Two-dimensional LiH³⁺ at a bond length of 0.15 in a trap: finding a lower bound with a short, complete proof

An electron moves in the xz plane around two fixed nuclei on the z axis: A, of charge 3, at z = −0.075, and B, of charge 1, at z = 0.075. Its distances are a from A, b from B and r from the origin. A harmonic trap of frequency 30 is centred on the origin. E is the ground-state energy. In atomic units, without the constant Coulomb energy between A and B,
  H = −∇²/2 + V, with V = −3/a − 1/b + 450r².
A large variational calculation gives E ≈ −14.3594 (computed). The task is to prove a lower bound without a basis set.

Use the elliptic coordinates λ = 20(a + b)/3 and μ = 20(a − b)/3, and let p = λ² − μ², so that λ ≥ 1, −1 ≤ μ ≤ 1 and V = 81(−1 + λ² + μ²)/32 − 160λ/(3p) + 80μ/(3p). The lowest state is unique and has no nodes, so it is a function of λ and μ. With Δ = ∇²,
  |∇λ|² = 1600(λ² − 1)/(9p), |∇μ|² = 1600(1 − μ²)/(9p), ∇λ·∇μ = 0, Δλ = 1600λ/(9p), Δμ = −1600μ/(9p).

The local energy of φ = exp(−S) is
  W = Hφ/φ = V + ΔS/2 − |∇S|²/2.
For any state ψ of this form, integration by parts gives ⟨ψ|H − W|ψ⟩ = ∫|∇ψ − ψ∇φ/φ|²/2 ≥ 0, so E ≥ inf W (Barta's inequality). Here S must be finite inside the region. It may have cusps, but no kink across a line, which would add a delta function to W. To be checked by hand, the proof must be short, so allow at most 25 terms in the numerator of W minus a constant, as one fraction in λ and μ. Limits are for ε → 0⁺. Proved bounds are rounded outwards.

A beam search adds simple terms to S one at a time, within that limit, with constants sized from the variational calculation. At each step it keeps up to three forms of S, judged by their gap to the computed E and the length of the numerator, and in all it tries about 210. The steps below retrace the start of the winning form, and show in hindsight that all but the last fall short of the final bound. Each new term is compared with others that are picked afterwards, from those that do clearly worse, or from the best few of those that are too long for the search.

Start with S = αλ + βμ, for which
  W = −800α²(λ² − 1)/(9p) − 800β²(1 − μ²)/(9p) + 81(−1 + λ² + μ²)/32 + 160(5α − 3)λ/(9p) + 80(3 − 10β)μ/(9p).
A search over simple configurations finds a few that bound inf W from above.
  At λ = 1.5, μ = 1 (on the axis, 0.038 from B), W is W₁ = −800α²/9 + 320α/3 − 640β/9 − 14197/384.
  At λ = 1.5, μ = −1 (on the axis, 0.038 from A), W is W₂ = −800α²/9 + 320α/3 + 640β/9 − 30581/384.
So inf W ≤ W₁/2 + W₂/2 = −800α²/9 + 320α/3 − 7463/128 = −3367/128 − 32(5α − 3)²/9. Whatever the coefficients, that is at most −26.

Some candidates for a term γf, with all the coefficients optimized (computed):
  f | terms in the numerator | best γ | inf W
  ln(3 + λ) | 16 | −1.7 | −20.5
  1/(1 + λ + μ) | 44 | 0.022 | −26.1
  μ²/(3 + λ) | 28 | −0.16 | −21.7
  1/λ² | 12 | 0.029 | −24.3
  λ² | 8 | 0.047 | −18.8
The winning form has f = λ², for which Δf = 3200(2λ² − 1)/(9p), so that S = αλ + βμ + γλ².
The winning form has three more terms, μ², ln(λ) and 1/λ², which raise inf W to about −14.69 (computed). But no short proof is found beyond this step, so stop here.
This step's optimum has α ≈ 0.506, β ≈ 0.300 and γ ≈ 0.0472. To leave room to round the coefficients, aim for E ≥ −19. No short proof of that is found, nor of E ≥ −20, so settle for E ≥ −22.

Round the coefficients to fractions one at a time, optimizing the rest again. Repeat with larger denominators, and keep the shortest proof found. With S = 13λ/24 + 7μ/24 + λ²/24,
  p(V + 22) = −160λ/3 + 623λ²/32 + 81λ⁴/32 + 80μ/3 − 623μ²/32 − 81μ⁴/32
  pΔS/2 = −200/27 + 1300λ/27 + 400λ²/27 − 700μ/27
  p|∇S|²/2 = 800(13/24 + λ/12)²(λ² − 1)/9 + 1225(1 − μ²)/162
The variables separate, as p(W + 22) = F + G with
  F = 3025/162 + 230λ/81 + 7621λ²/864 − 650λ³/81 + 4961λ⁴/2592
  G = −1225/162 + 20μ/27 − 30863μ²/2592 − 81μ⁴/32
Numerically, F is lowest near λ = 1.00, at 24.2, and G near μ = −1.00, at −22.7. As p > 0, it is enough to prove F ≥ 23.5 and G ≥ −23.5.
Clearing the denominators of F,
  N = 2592(F − 23.5) = −12512 + 7360λ + 22863λ² − 20800λ³ + 4961λ⁴
Put λ = 1 + w, with w ≥ 0. Then
  N = 1872 + 10530w − 9771w² − 956w³ + 4961w⁴
Rounding each coefficient down gives N ≥ 1000Q, where
  Q = 1 + 10w − 10w² − w³ + 4w⁴
    Its terms come closest to cancelling near w = 1.2, so try simple squares, including some that are small there, and choose among them by linear programming:
    = w(5 − 4w)²/3 + 10w²(1 − w)²/3 + 1 + 5w/3 + w³/3 + 2w⁴/3
Clearing the denominators of G,
  M = 2592(23.5 + G) = 41312 + 1920μ − 30863μ² − 6561μ⁴
Put μ = 2v − 1, with 0 ≤ v ≤ 1. Then
  M = 1968 + 179780v − 280916v² + 209952v³ − 104976v⁴
Rounding each coefficient down gives M ≥ 40R, where
  R = 49 + 4475v − 7025v² + 5225v³ − 2625v⁴ = 50v(1 − v)(64 + 27v²) + 1275v(1 − v)³ + 49 + 50v³
In the final forms, every term is a product of squares and of factors that are nonnegative in the allowed ranges, so W ≥ −22 everywhere, and E ≥ −22.